The first gap of the optical lattice 4 cos 2x

An atom on the infinite line has H = −d²/dx² + V with V = 4 cos 2x, of period π, in recoil units. Bound the gap between bands 1 and 2.

Bounds are rounded outwards (lower ones down, upper ones up). Percentages, and bounds on the gap for this V, come from the printed numbers.

V is even, so by Floquet theory gap n lies between the levels aₙ and bₙ that grow out of cos nx and sin nx. Here they are a₁ and b₁, of antiperiod π. Adding the amplitudes gives V ≥ v = −4.

a₁ is the lowest level among cos x, cos 3x, cos 5x, …, where
V cos x = 2 cos x + 2 cos 3x
V cos 3x = 2 cos x + 2 cos 5x
V cos 5x = 2 cos 3x + 2 cos 7x
Twice the mean of f(H − E)g, for f and g up to cos 5x, is the matrix

  [3 − E, 2, 0]
  [2, 9 − E, 2]
  [0, 2, 25 − E]

At E = 2.38 its pivots in Gaussian elimination (exact in sign) are 0.620, 0.168 and −1.13. As one is negative, min–max gives a₁ < 2.38. On the omitted waves H − E ≥ q² + v − E, where q ≥ 7 is the wave number. So the Schur complement is at least the matrix minus Σ uuᵀ/(q² + v − E), with u each wave's column of couplings. For the lower bound take E = 2.379:

omitted | u | denominator
cos 7x | (0, 0, 2) | 49 − 4 − 2.379 = 42.621

The entries that change are
(3, 3): 22.621 − 4/42.621 ≈ 22.5271

The pivots become 0.621, 0.180 and 0.277. As none is negative, a₁ ≥ 2.379.

b₁ is the lowest level among sin x, sin 3x, sin 5x, …, where
V sin x = −2 sin x + 2 sin 3x
V sin 3x = 2 sin x + 2 sin 5x
V sin 5x = 2 sin 3x + 2 sin 7x
Up to sin 5x the matrix is

  [−1 − E, 2, 0]
  [2, 9 − E, 2]
  [0, 2, 25 − E]

At E = −1.39 its pivots are 0.390, 0.134 and −3.55. As one is negative, b₁ < −1.39. For the lower bound take E = −1.391:

omitted | u | denominator
sin 7x | (0, 0, 2) | 49 − 4 + 1.391 = 46.391

The entries that change are
(3, 3): 26.391 − 4/46.391 ≈ 26.3048

The pivots become 0.391, 0.161 and 1.43. As none is negative, b₁ ≥ −1.391.

So 3.769 ≤ a₁ − b₁ ≤ 3.771. With other numbers of waves in each sector:

waves | b₁ | a₁ | uncertainty/gap | time
1 | [−1.61, −0.99] | [1.7, 3.1] | 54% | 2 ms
2 | [−1.3917, −1.3851] | [2.375, 2.395] | 0.71% | 2 ms
3 | [−1.390678, −1.390659] | [2.379194, 2.379260] | 0.0023% | 2 ms
4 | [−1.39067651, −1.39067648] | [2.37919987, 2.37919995] | 2.9×10⁻⁶% | 1 ms

The gap therefore lies in [3.76987635, 3.76987646]. Against a₁ ≈ 2.37919988 (from a more precise calculation), the upper bound from three waves, 2.37925907, is 0.00005919 too high and the lower one, 2.37919437, is 0.00000551 too low. Aronszajn's projection of V − v on the same waves leaves it 0.00000341 too low.

A band's Wannier function is centred on x = 0 if its two edges have the same parity, and on π/2 otherwise (Kohn, Zak). Certified with up to 24 waves, and rounded outwards:

band | bottom | top | centre
1 | a₀ ≥ −1.52 | b₁ ≤ −1.39 | π/2
2 | a₁ ≥ 2.37 | b₂ ≤ 3.68 | π/2
3 | a₂ ≥ 5.17 | b₃ ≤ 9.15 | π/2

Changing one amplitude:

amplitude of cos 2x | a₁ − b₁
1 | [0.996, 0.997]
2 | [1.96, 1.97]
4 | [3.76, 3.77]
8 | [6.57, 6.58]